The best shape of cluster for the extended Hubbard model on the diamond chain with flux π at n = 1

Spin-½ electrons move on an infinite one-dimensional lattice with sites A, B and C in each cell. Each cell's bonds, with the far end's cell offset in brackets, are A–B, A–C, B–A(1), with t = 1; C–A(1), with t = −1. Coordination numbers are 4 for A, and 2 for B and C.

  H = Σ_bonds [−t T_ij + V q_i q_j] + Σ_sites (U/2) q_i²,

with T_ij = Σ_σ (c†_iσ c_jσ + h.c.) and q_i = n_i − 1. Here V = 3 and U = 8. There is n = 1 electron per site, and e is the ground-state energy per site.

Which of these clusters of seven sites gives the highest lower bound on e? Sites are named by position, so B1 is site B of cell 1.
  (a) B0 A1 B1 A2 B2 A3 B3
  (b) A0 B0 A1 B1 A2 B2 A3
  (c) A0 B0 A1 B1 A2 B2 C2
  (d) B0 C0 A1 B1 A2 B2 C2
  (e) A0 B0 C0 A1 B1 A2 B2
  (f) A0 B0 A1 B1 C1 A2 B2
  (g) B0 C0 A1 B1 C1 A2 B2
  (h) A0 B0 C0 A1 B1 C1 A2

Bounds are rounded outwards (lower ones down, upper ones up). Gaps come from the printed numbers.

Averaging a ground state over the lattice's symmetries keeps its energy and gives equivalent terms equal means. The equivalent sites are B ~ C. Symmetries may change signs of c, so within a type a hopping on a bond of opposite t counts with a minus sign. So if a cluster operator h has the same total coefficient, for each type of term, as one cell of H, then 3e = ⟨h⟩, which is at least the lowest level λ of h over all sectors of particle number and Sᶻ. Particle–hole symmetry makes a chemical potential unnecessary. A cluster's means refer to the lowest state of h, or to a mixture if there are several. A cell has four bonds, so with the sites numbered as listed, equal weights are:
cluster | bonds | shape | weight of a bond | of a site (A, B)
(a) | 12 23 34 45 56 67 | path | 2/3 | 1/3, 1/2
(b) | 12 23 34 45 56 67 | path | 2/3 | 1/4, 2/3
(c) | 12 23 34 45 56 57 | tree | 2/3 | 1/3, 1/2
(d) | 13 23 34 45 56 57 | tree | 2/3 | 1/2, 2/5
(e) | 12 13 24 34 45 56 67 | 4-ring, three dangling sites | 4/7 | 1/3, 1/2
(f) | 12 23 34 35 46 56 67 | 4-ring, three dangling sites | 4/7 | 1/3, 1/2
(g) | 13 23 34 35 46 56 67 | 4-ring, three dangling sites | 4/7 | 1/2, 2/5
(h) | 12 13 24 34 45 46 57 67 | two 4-rings | 1/2 | 1/3, 1/2

Upper bounds come from trial states. Uncorrelated sites, filled at random so as to minimize just the on-site terms, have energy 0. A Hartree–Fock state (local spins up to 0.43, a net spin of 0.17 per site) gives e ≤ −0.4978. Matrix-product states of bond dimension 16 and 40 give e ≤ −0.5902 and −0.5906, the last with Sᶻ = 1/2 per cell. A gap is the distance from a lower bound to −0.5906, relative to the energy 0.5906 gained over the uncorrelated sites.

N lists the particle numbers in one optimal mixture, with uncertified probabilities.
cluster | equal weights | optimized weights | gap | N | seconds
(a) | −1.1574 | −0.9937 | 68% | 6 (0.05), 7 (0.90), 8 (0.05) | 1
(b) | −1.0919 | −0.9783 | 66% | 6 (0.28), 7 (0.44), 8 (0.28) | 1
(c) | −1.1299 | −0.8407 | 42% | 6 (0.153), 7 (0.694), 8 (0.153) | 2
(d) | −0.9205 | −0.7973 | 35% | 4 (0.06), 7 (0.92), 10 (0.02) | 2
(e) | −1.0662 | −0.8001 | 35% | 6 (0.08), 7 (0.82), 8 (0.10) | 3
(f) | −1.0347 | −0.7720 | 31% | 6 (0.17), 7 (0.71), 8 (0.12) | 2
(g) | −0.8079 | −0.6442 | 9.1% | 6 (0.037), 7 (0.926), 8 (0.037) | 3
(h) | −0.8640 | −0.6244 | 5.7% | 7 | 2

Cluster (h) is best after optimization, while with equal weights (g) is best. Reweighting helps (c) most, by 0.2892.

The weights of (a) round to
  h = −0.44(T_12 + T_67)/2 − 1.35(T_23 + T_56)/2 − 2.21(T_34 + T_45)/2 + 1.98(q_2² + q_6²)/2 + 2.02 q_4² + 0.21(q_1² + q_7²)/2 + 7.79(q_3² + q_5²)/2 + 0.91(q_1 q_2 + q_6 q_7)/2 + 5.18(q_2 q_3 + q_5 q_6)/2 + 5.91(q_3 q_4 + q_4 q_5)/2.
With 0, 1, 2, … electrons the lowest levels are about 24.00, 13.53, 4.38, 0.55, −1.65, −2.50, −2.982, −2.981, −2.982, −2.50, −1.65, 0.55, 4.38, 13.53, 24.00. The proved minimum gives e ≥ −2.9818/3 ≥ −0.9940. A separate certificate, not shown, has less rounded coefficients, and its own minimum over all particle numbers gives −0.9937.

The weights of (g) round to
  h = −0.68 T_13 + 0.68 T_23 − 1.04 T_34 − 1.04 T_35 − 0.25 T_46 + 0.25 T_56 − 0.06 T_67 + 4.01 q_3² − 0.01 q_6² + 0.37 q_1² + 0.37 q_2² + 3.63 q_4² + 3.63 q_5² + 1.87 q_1 q_3 + 1.87 q_2 q_3 + 2.65 q_3 q_4 + 2.65 q_3 q_5 + 1.51 q_4 q_6 + 1.5 q_5 q_6 − 0.05 q_6 q_7.
The levels are about 24.00, 10.49, 3.27, −0.82, −1.86, −1.890, −1.928, −1.933, −1.928, −1.890, −1.86, −0.82, 3.27, 10.49, 24.00. The proved minimum gives e ≥ −1.9331/3 ≥ −0.6444. A separate certificate with less rounded coefficients gives −0.6442.

For (h), h is the sum over rows of the coefficient times the average of the operators.
operators | equal share | mean at equal shares (uncertified) | optimized coefficient, rounded
T_ij, total −4:
  T_12 | 1/8 | 1.17 | −0.123
  T_13 | 1/8 | 1.17 | −0.124
  T_24 | 1/8 | 0.85 | −0.877
  −T_34 | 1/8 | 0.85 | −0.876
  T_45 | 1/8 | 0.85 | −0.877
  T_46 | 1/8 | 0.85 | −0.877
  T_57 | 1/8 | 1.17 | −0.123
  −T_67 | 1/8 | 1.17 | −0.123
q_i² on A, total 4:
  q_1² | 1/3 | 0.32 | −0.076
  q_4² | 1/3 | 0.42 | 4.153
  q_7² | 1/3 | 0.32 | −0.077
q_i² on B and C, total 8:
  q_2² | 1/4 | 0.27 | 2.003
  q_3² | 1/4 | 0.27 | 1.997
  q_5² | 1/4 | 0.27 | 2
  q_6² | 1/4 | 0.27 | 2
q_i q_j, total 12:
  q_1 q_2 | 1/8 | −0.19 | 0.761
  q_1 q_3 | 1/8 | −0.19 | 0.756
  q_2 q_4 | 1/8 | −0.16 | 2.245
  q_3 q_4 | 1/8 | −0.16 | 2.238
  q_4 q_5 | 1/8 | −0.16 | 2.24
  q_4 q_6 | 1/8 | −0.16 | 2.242
  q_5 q_7 | 1/8 | −0.19 | 0.76
  q_6 q_7 | 1/8 | −0.19 | 0.758
The levels are about 24.00, 10.52, 4.22, 2.56, 0.32, −1.841, −1.862, −1.873, −1.862, −1.841, 0.32, 2.56, 4.22, 10.52, 24.00. The proved minimum gives e ≥ −1.8732/3 = −0.6244. Equal weights let ⟨−T_67⟩ exceed ⟨T_46⟩ by 0.32, and the optimum brings both to about 0.81.

The gap 0.0338 of (h) splits among the terms of H by the difference of their uncertified means (each T as on the first bond of its type):
term | coefficient per site | mean in the bound | in the best trial state | part of the gap
T_ij | −4/3 | 0.8055 | 0.7666 | 0.052
q_i² on A | 4/3 | 0.2869 | 0.2702 | −0.022
q_i² on B and C | 8/3 | 0.1609 | 0.1479 | −0.035
q_i q_j | 4 | −0.0905 | −0.0808 | 0.039

Two shapes can share H, each adding its own λ. Pairing (h) with (a), (b), (c), (d), (e), (f) or (g) gains nothing at this precision.

Result: −0.6244 ≤ e ≤ −0.5906, a gap of 5.7%. The lower bound comes from cluster (h), as worked above. The best mean-field energy found, −0.4978, is too high by 0.0928 to 0.1266.

With U and V set to zero, the optimized bounds become (a) −1.7421, (b) −1.7421, (c) −1.5397, (d) −1.5085, (e) −1.5397, (f) −1.5397, (g) −1.3334 and (h) −1.3334, so now (g) and (h) tie for best.